Kambe's coupling scheme for a Heisenberg magnet on a graph of six sites and nine bonds

Site i has spin sᵢ and spin vector Sᵢ (ħ = 1). Find the lowest eigenvalue E₀, and the fields h at which the magnetization jumps when −hΣᵢ Sᵢᶻ is added, for
  (a) H = 2S₁·S₂ + 3S₁·S₅ + 3S₁·S₆ + 3S₂·S₅ + 3S₂·S₆ + 3S₃·S₅ + 3S₃·S₆ + 3S₄·S₅ + 3S₄·S₆, with spin 1/2 on sites 1, 2, 3 and 4; 1 on sites 5 and 6
  (b) H = 2S₁·S₂ + S₁·S₅ + S₁·S₆ + S₂·S₅ + S₂·S₆ + S₃·S₅ + S₃·S₆ + S₄·S₅ + S₄·S₆, with spin 3/2 on sites 1 and 2; 1 on sites 3, 4, 5 and 6
  (c) H = 5S₁·S₂ + 3S₁·S₅ + 3S₁·S₆ + 3S₂·S₅ + 3S₂·S₆ + 3S₃·S₅ + 3S₃·S₆ + 3S₄·S₅ + 3S₄·S₆, with all spins 1/2
  (d) H = S₁·S₂ + S₁·S₅ + S₁·S₆ + S₂·S₅ + S₂·S₆ + S₃·S₅ + S₃·S₆ + S₄·S₅ + S₄·S₆, with all spins 1/2

(a) Let A = S₁ + S₂, B = A + S₃, C = B + S₄, D = S₅ + S₆, S = C + D. Then
  H = 2S₁·S₂ + 3C·D = A² − (3/2)C² − (3/2)D² + (3/2)S² − 3/2.
These squares commute, a group of spin p has the square p(p + 1), and only the triangle rule ties their spins. For each spin of each group, keep the least sum of the terms within it, with the spins of its two parts that reach it:
  For A, spin 0 gives 0; 1 gives 2
  For B, spin 1/2 from (0, 1/2) gives 0; 3/2 from (1, 1/2) gives 2
  For C, spin 0 from (1/2, 1/2) gives 0; 1 from (1/2, 1/2) gives −3; 2 from (3/2, 1/2) gives 2 − 9 = −7
  For D, spin 0 gives 0; 1 gives −3; 2 gives −9
  For S, spin 0 from (2, 2) gives −7 − 9 = −16; 1 from (2, 2) gives −7 − 9 + 3 = −13; 2 from (2, 2) gives −7 − 9 + 9 = −7; 3 from (2, 2) gives −7 − 9 + 18 = 2; 4 from (2, 2) gives −7 − 9 + 30 = 14

So E₀ = −16 − 3/2 = −35/2, at total spin 0. Minimizing each square separately would give −39/2, 11% too low. The slopes of the lower convex hull of the last line are the fields: the magnetization jumps to 1 at h = 3, to 2 at h = 6, to 3 at h = 9 and to 4 at h = 12.

(b) With the same groups,
  H = 2S₁·S₂ + C·D = A² − (1/2)C² − (1/2)D² + (1/2)S² − 15/2.
The least partial sums are
  For A, spin 0 gives 0; 1 gives 2; 2 gives 6; 3 gives 12
  For B, spin 0 from (1, 1) gives 2; 1 from (0, 1) gives 0; 2 from (1, 1) gives 2; 3 from (2, 1) gives 6; 4 from (3, 1) gives 12
  For C, spin 0 from (1, 1) gives 0; 1 from (1, 1) gives −1; 2 from (1, 1) gives −3; 3 from (2, 1) gives 2 − 6 = −4; 4 from (3, 1) gives 6 − 10 = −4; 5 from (4, 1) gives 12 − 15 = −3
  For D, spin 0 gives 0; 1 gives −1; 2 gives −3
  For S, spin 0 from (2, 2) gives −3 − 3 = −6; 1 from (3, 2) gives −4 − 3 + 1 = −6; 2 from (3, 2) gives −4 − 3 + 3 = −4; 3 from (3, 2) gives −4 − 3 + 6 = −1; 4 from (3, 2) gives −4 − 3 + 10 = 3; 5 from (3, 2) gives −4 − 3 + 15 = 8; 6 from (4, 2) gives −4 − 3 + 21 = 14; 7 from (5, 2) gives −3 − 3 + 28 = 22

So E₀ = −6 − 15/2 = −27/2, at total spin 0 or 1. Minimizing each square separately would give −51/2, 89% too low. The magnetization jumps to 2 at h = 2, to 3 at h = 3, to 4 at h = 4, to 5 at h = 5, to 6 at h = 6 and to 7 at h = 8.

(c) With the same groups,
  H = 5S₁·S₂ + 3C·D = (5/2)A² − (3/2)C² − (3/2)D² + (3/2)S² − 15/4.
The least partial sums are
  For A, spin 0 gives 0; 1 gives 5
  For B, spin 1/2 from (0, 1/2) gives 0; 3/2 from (1, 1/2) gives 5
  For C, spin 0 from (1/2, 1/2) gives 0; 1 from (1/2, 1/2) gives −3; 2 from (3/2, 1/2) gives 5 − 9 = −4
  For D, spin 0 gives 0; 1 gives −3
  For S, spin 0 from (1, 1) gives −3 − 3 = −6; 1 from (2, 1) gives −4 − 3 + 3 = −4; 2 from (2, 1) gives −4 − 3 + 9 = 2; 3 from (2, 1) gives −4 − 3 + 18 = 11

So E₀ = −6 − 15/4 = −39/4, at total spin 0. Minimizing each square separately would give −63/4, 62% too low. The magnetization jumps to 1 at h = 2, to 2 at h = 6 and to 3 at h = 9.

(d) With the same groups,
  H = S₁·S₂ + C·D = (1/2)A² − (1/2)C² − (1/2)D² + (1/2)S² − 3/4.
The least partial sums are
  For A, spin 0 gives 0; 1 gives 1
  For B, spin 1/2 from (0, 1/2) gives 0; 3/2 from (1, 1/2) gives 1
  For C, spin 0 from (1/2, 1/2) gives 0; 1 from (1/2, 1/2) gives −1; 2 from (3/2, 1/2) gives 1 − 3 = −2
  For D, spin 0 gives 0; 1 gives −1
  For S, spin 0 from (1, 1) gives −1 − 1 = −2; 1 from (2, 1) gives −2 − 1 + 1 = −2; 2 from (2, 1) gives −2 − 1 + 3 = 0; 3 from (2, 1) gives −2 − 1 + 6 = 3

So E₀ = −2 − 3/4 = −11/4, at total spin 0 or 1. Minimizing each square separately would give −19/4, 73% too low. The magnetization jumps to 2 at h = 2 and to 3 at h = 3.